A donor in a parabolic dot

The confinement has ω_x = 0.5, ω_y = 1 and ω_z = 2. In effective atomic units and without spin, H = ½p² + 0.125x² + ½y² + 2z² − 1/r. Enclose E, the lowest level with even parity under x → −x, even parity under y → −y and even parity under z → −z, in the 3D continuum.

Bounds, including intermediate ones, are rounded outwards (lower ones down, upper ones up). Gaps and percentages come from the printed numbers.

Expanded, H = H₀ − 1/r with H₀ = ½p² + 0.125x² + ½y² + 2z². Its normal modes have Ω = 0.5 along x; Ω = 1 along y; Ω = 2 along z. So its spectrum in the sector starts at E₀ = 1.75.

Dropping the harmonic terms leaves the Coulomb level n = 1, so E ≥ −1/2. Giving 0.3p² to the attraction puts its level n = 1 at −0.5/0.6. Then H₀ − 0.3p² starts at 1.75·√0.4 ≥ 1.106. Together, E ≥ 0.272. From above, the trial function e^(−λr) with nℓ, abs(m) = 1s, 0 has ⟨H⟩ = 0.5λ² − λ + 2.625/λ², and λ = 1.8 gives E ≤ 0.631.

To prove E ≥ ε, show that H − ε has no negative eigenvalue. For a share t of the kinetic energy, write H − ε = [t(p² + λ²)/2 − 1/r] + W. The bracket is diagonal in the Sturmians, which are Coulomb functions with the common exponent λ and ⟨1/r⟩ = 1. Its entries are tλn − 1, with n = radial nodes + ℓ + 1, so only the first few are negative. If W ≥ 0, then W ≥ WP(PWP)⁻¹PW for any projector P (Aronszajn), and with P on a few Sturmians that leaves a finite matrix. For one function φ, with w = ⟨s, Wφ⟩ on each Sturmian s, the determinant changes sign, so that one negative eigenvalue is lifted, if ⟨φ, Wφ⟩ + Σw²/(tλn − 1) < 0. Sturmians left out of a table have w = 0.

Take t = 0.4, λ = 2.2 and ε = 0.387. Then H₀ − 0.2p² starts at 1.75·√0.6 ≥ 1.3555. That is at least ε + tλ²/2 = 1.355, so W ≥ 0. For the single Sturmian φ with nℓ, abs(m) = 1s, 0,
  Wφ = [1.32/r − 2.807 + 0.125x² + ½y² + 2z²]φ.
The table has each operator's element between s and φ at λ = 1. By scaling, w is their sum with the weights −2.807/2.2 ≈ −1.27591, 0.125/2.2³ ≈ 0.0117393, 0.5/2.2³ ≈ 0.0469572 and 2/2.2³ ≈ 0.187829, plus 1.32 for s = φ.
s (nℓ, abs(m)) | overlap | x² | y² | z² | w | tλn − 1 | w²/(tλn − 1)
1s, 0 | 1 | 1 | 1 | 1 | 0.29062 | −0.12 | −0.70383
2s, 0 | −√2/2 | −3√2/2 | −3√2/2 | −3√2/2 | 0.37925 | 0.76 | 0.18925
3s, 0 | 0 | √3 | √3 | √3 | 0.42699 | 1.64 | 0.11117
3d, 2 | 0 | 3√2/2 | −3√2/2 | 0 | −0.074708 | 1.64 | 0.0034032
3d, 0 | 0 | −√6/2 | −√6/2 | √6 | 0.38820 | 1.64 | 0.091890
4s, 0 | 0 | −1/2 | −1/2 | −1/2 | −0.12326 | 2.52 | 0.0060290
4d, 2 | 0 | −√3/2 | √3/2 | 0 | 0.030500 | 2.52 | 3.69e-4
4d, 0 | 0 | 1/2 | 1/2 | −1 | −0.15848 | 2.52 | 0.0099666
The last column and ⟨φ, Wφ⟩ = 0.29062 add up to −0.0011 < 0. That lifts the bracket's only negative entry, so E ≥ 0.387.

Now P takes all Sturmians with n ≤ N. The upper bound is Rayleigh–Ritz's in the same shells, with its own λ, and both are checked in interval arithmetic.
N | functions | λ | t | lower | upper | gap/binding | seconds, given λ
1 | 1 | 2.3 | 0.376 | 0.387 | 0.64 | 0.19 | 0.01
2 | 2 | 3 | 0.249 | 0.392 | 0.53 | 0.10 | 0.01
3 | 5 | 2.5 | 0.328 | 0.4090 | 0.433 | 0.018 | 0.01
5 | 14 | 3 | 0.246 | 0.4124 | 0.4153 | 0.0022 | 0.02
7 | 30 | 3 | 0.2458 | 0.41335 | 0.41358 | 1.7e-4 | 0.04
10 | 70 | 4 | 0.1499 | 0.413445 | 0.4134642 | 1.4e-5 | 0.06
14 | 168 | 5 | 0.09975 | 0.41346015 | 0.41346042 | 2.0e-7 | 0.3
The binding energy obeys 1.33653958 ≤ E₀ − E ≤ 1.33653985, and relative gaps use its lower end. The earlier lower bounds fall short of the best upper one by 68% (free atom), 11% (shared kinetic energy) and 2.0% (one-function projection). For a host like InAs (mass 0.023, permittivity 15) the energy unit is 2.78 meV, so this level lies about 3.72 meV below E₀.

Perturbation theory from −1/2 adds 2.625 at first order, and −6321/256 (ℓ = 0) and −9.84375 (ℓ = 2) at second order. Its total, −32.4, is below the best lower bound by 2460% of the binding energy.

Keeping only the lowest angular momenta, at N = 10 and the same λ, with t searched afresh:
max ℓ | its weight in ψ at N = 14 (uncertified) | lower | upper
0 | 0.9727 | 0.400 | 0.500
2 | 0.0262 | 0.41264 | 0.4192
4 | 9.9e-4 | 0.413407 | 0.41388
6 | 5.0e-5 | 0.413425 | 0.413494

The best Ritz function's moments (uncertified), with the first trial's in brackets, are ⟨1/r⟩ ≈ 1.61 (1.80), ⟨x²⟩ ≈ 0.409 (0.309), ⟨y²⟩ ≈ 0.312 (0.309) and ⟨z²⟩ ≈ 0.201 (0.309).

Varying a factor on the confining frequencies:
factor | E₀ | binding at least | at most
0.3 | 0.525 | 0.8661 | 0.8662
0.7 | 1.225 | 1.1635 | 1.1636
1 | 1.75 | 1.3365 | 1.3366
1.4 | 2.45 | 1.5324 | 1.5326

The sector's lowest level of H + gz² is concave in g, and its slope is the mean ⟨z²⟩. So the chords between lower bounds at ±g and E ≤ 0.41346042 enclose that mean.
g | lower at g | lower at −g | mean ≥ | ≤
0.04 | 0.42146455 | 0.40539205 | 0.2001 | 0.2018
0.004 | 0.41426342 | 0.41265620 | 0.20075 | 0.20106
0.0004 | 0.41354050 | 0.41337975 | 0.2002 | 0.2017